Temple and Lehmann bounds for a power plus a logarithm in the s wave

In the continuum in three dimensions, H = −∇² + V(r) (ħ = 1, mass ½), with V(r) = r² − 15 ln r. Bound the lowest level E with ℓ = 0, using N-term polynomials in r times r e^(−0.6r) or in r² times r e^(−0.1r²) as reduced radial functions. Errors are relative to the kinetic energy.

Bounds are rounded outwards (lower ones down, upper ones up), and Temple's parameter ρ is rounded down. Errors and the gap come from the printed numbers.

Temple's bound, E ≥ ⟨H⟩ − σ²/(ρ − ⟨H⟩) with σ² = ⟨H²⟩ − ⟨H⟩², follows from (H − E)(H − ρ) ≥ 0. It needs a ρ above ⟨H⟩ and no higher than the rest of this sector's spectrum. A validated node count allows ρ = −3.31. For reference, node counting gives −6.1815 < E < −6.1814, with a kinetic energy near 0.724. The tables give the N-term Ritz upper bound, that state's variance and Temple bound, and Lehmann's lower bound. Brackets give errors from the middle of the node count's interval.

For u = r e^(−0.6r), Hu/u = 1.2/r − 0.36 + r² − 15 ln r. ⟨1/r⟩ = 3/5 = 0.6, ⟨r²⟩ = 25/3 ≈ 8.333333 and ⟨ln r⟩ ≈ 0.7404628, so ⟨H⟩ ≈ −2.41361. The square is 1.44/r² − 0.864/r + 0.1296 + 2.4r − 0.72r² + r⁴ + 225 ln²(r) − 36 ln(r)/r + 10.8 ln r − 30r² ln r, so ⟨H²⟩ ≈ 1.04 − 0.52 + 0.13 + 6.00 − 6.00 + 173.61 + 212.22 − 5.19 + 8.00 − 330.95 ≈ 58.34 and σ² ≈ 52.51. As ⟨H⟩ isn't below ρ, there is no lower bound yet.
With u normalized and ru added, the matrices of 1, H and H² are S ≈ [[1, 2.5], [2.5, 8.33333]], H ≈ [[−2.41361, −5.24513], [−5.24513, 9.1366]] and G ≈ [[58.3374, 226.474], [226.474, 1627.55]]. From the unrounded entries, Ritz's equation is λ² − 7.31945λ − 23.7905 ≈ 0.
N | Ritz | its σ² | its Temple bound | Lehmann
1 | −2.41 (521%) | 52.5 | none | none
2 | −2.43 (518%) | 48.1 | none | none
3 | −4.0227 (298%) | 62.86 | −92.3 (11900%) | −71.3 (8990%)
4 | −5.09 (151%) | 33.9 | −24.2 (2490%) | −14.70 (1180%)
6 | −5.274 (125%) | 26.55 | −18.8 (1740%) | −10.91 (653%)
8 | −5.801 (53%) | 29.3 | −17.6 (1580%) | −7.99 (250%)
At N = 8 (90 ms), the Ritz state's innermost 1% of probability carries 4% of σ², and its outermost 1% carries 91%.

For u = r e^(−0.1r²), Hu/u = 0.6 + 0.96r² − 15 ln r. ⟨r²⟩ = 7.5 and ⟨ln r⟩ ≈ 0.822964, so ⟨H⟩ ≈ −4.54446. The square is 0.36 + 1.152r² + 0.9216r⁴ + 225 ln²(r) − 18 ln r − 28.8r² ln r, so ⟨H²⟩ ≈ 0.3600 + 8.6400 + 86.4000 + 204.9683 − 14.8134 − 249.7602 ≈ 35.79 and σ² ≈ 15.14. Temple subtracts 15.14/1.234 ≈ 12.27.
Adding r²u gives S ≈ [[1, 7.5], [7.5, 93.75]], H ≈ [[−4.54446, −35.5834], [−35.5834, −246.043]] and G ≈ [[35.7947, 266.494], [266.494, 3374.25]]. From the unrounded entries, Ritz's equation is λ² + 3.68892λ − 3.94797 ≈ 0. Lehmann's bound, the best Temple bound in the span, is the root below ρ of det(G − ρH − λ(H − ρS)), here λ² + 7.04094λ − 158.948 ≈ 0.
N | Ritz | its σ² | its Temple bound | Lehmann
1 | −4.54 (227%) | 15.1 | −16.9 (1480%) | −16.9 (1480%)
2 | −4.55 (225%) | 15.0 | −16.7 (1450%) | −16.7 (1450%)
3 | −5.321 (119%) | 9.974 | −10.29 (567%) | −9.16 (411%)
4 | −5.877 (42%) | 4.85 | −7.77 (219%) | −6.890 (98%)
6 | −6.1139 (9.3%) | 0.943 | −6.451 (37%) | −6.327 (20%)
8 | −6.122 (8.2%) | 1.04 | −6.492 (43%) | −6.307 (17%)
At N = 8 (0.8 s), the Ritz state's innermost 1% of probability carries 29% of σ², and its outermost 1% carries 48%.

With ρ = −3.31, the tables give at best −6.307 ≤ E ≤ −6.122, a gap of 26%.